The transverse-field Ising model on an octahedron, at Γ = 1.5

With Pauli matrices on 6 sites, H = C − Γ Σ Xᵢ and C = Σ J ZᵢZⱼ over 12 bonds:
J = 2 on 1–2, 1–3, 2–5, 3–4, 4–6, 5–6
J = −1 on 1–4, 1–5, 2–3, 2–6, 3–6, 4–5
Bound the lowest energy E₀.

Bounds are rounded outwards (lower ones down, upper ones up), and the values g(b) are rounded down before they are summed. Errors come from the printed bounds.

C is least, −18, in 2 configurations, such as {1,4,5} down. So −18 − 6×1.5 = −27 ≤ E₀ ≤ −18. Give each site half of its bonds' energy, of size at most ½Σ|J|. Xᵢ anticommutes with that, so E₀ ≥ −6×√(1.5² + 3²) ≥ −20.125.

No off-diagonal element is positive, so E₀ ≥ min Hψ/ψ over configurations, for any ψ > 0 (Barta). Take ψ = r^(C/2) with r = 0.733. If flipping site i raises C by 2bᵢ, then Hψ/ψ = Σ g(bᵢ) with g(b) = −b/2 − 1.5×0.733ᵇ, which is at least −3.233 at b = 6, −2.434 at 4, −1.806 at 2, −1.5 at 0, −1.792 at −2, −3.197 at −4, −6.671 at −6. The worst configuration at each value of C:
C | configurations | down spins of the worst | Hψ/ψ
−18 | 2 | {1,4,5} | 6g(6) ≥ −19.398
−6 | 12 | {2,3} | g(6) + 2g(4) + 2g(2) + g(−6) ≥ −18.384
−2 | 18 | {1,2,4} | 2g(4) + 2g(0) + 2g(−2) ≥ −11.452
2 | 12 | {1} | 3g(2) + g(−2) + 2g(−4) ≥ −13.604
6 | 20 | {1,2,3} | 4g(0) + 2g(−6) ≥ −19.342
So Barta's bound is E₀ ≥ −19.398.

The eigenvector certifies −19.13959 ≤ E₀ ≤ −19.13958. It has mean X ≈ 0.26, and weight ≈ 0.91 on the 2 minima of C. Optimized Barta and Rayleigh bounds, with sizes counted after symmetry, and errors from that upper end relative to the 1.13958 that it gains below −18:
  log ψ ∝ C (1 parameter): −19.393 (22%) and −18.999 (12%)
  a weight per bond (2 parameters): −19.393 (22%) and −19.045 (8.3%)
  + ZᵢZⱼ at distance 2 (3 parameters): −19.233 (8.2%) and −19.085 (4.8%)
  + any function of each bᵢ (6 parameters): −19.1435 (0.34%) and −19.13873 (0.075%)
Minimizing ⟨H⟩ subject only to ⟨O†O⟩ ≥ 0 needs no enumeration. It gives −19.370 (20%; 10 moments) with O spanned by 1 and single Paulis, −19.370 (20%; 18 moments) with bond ZZ too and −19.1459 (0.55%; 67 moments, 0.1 s) with all bond strings.

The two simple lower bounds at other fields, each retuned:
Γ | anticommutation ≥ | r | Barta ≥ | E₀ ≤
0.25 | −18.07 | 0.53 | −18.04 | −18.03
1 | −18.98 | 0.68 | −18.60 | −18.50
3 | −25.46 | 0.8327 | −24.01 | −22.90
10 | −62.65 | 0.948 | −61.56 | −60.87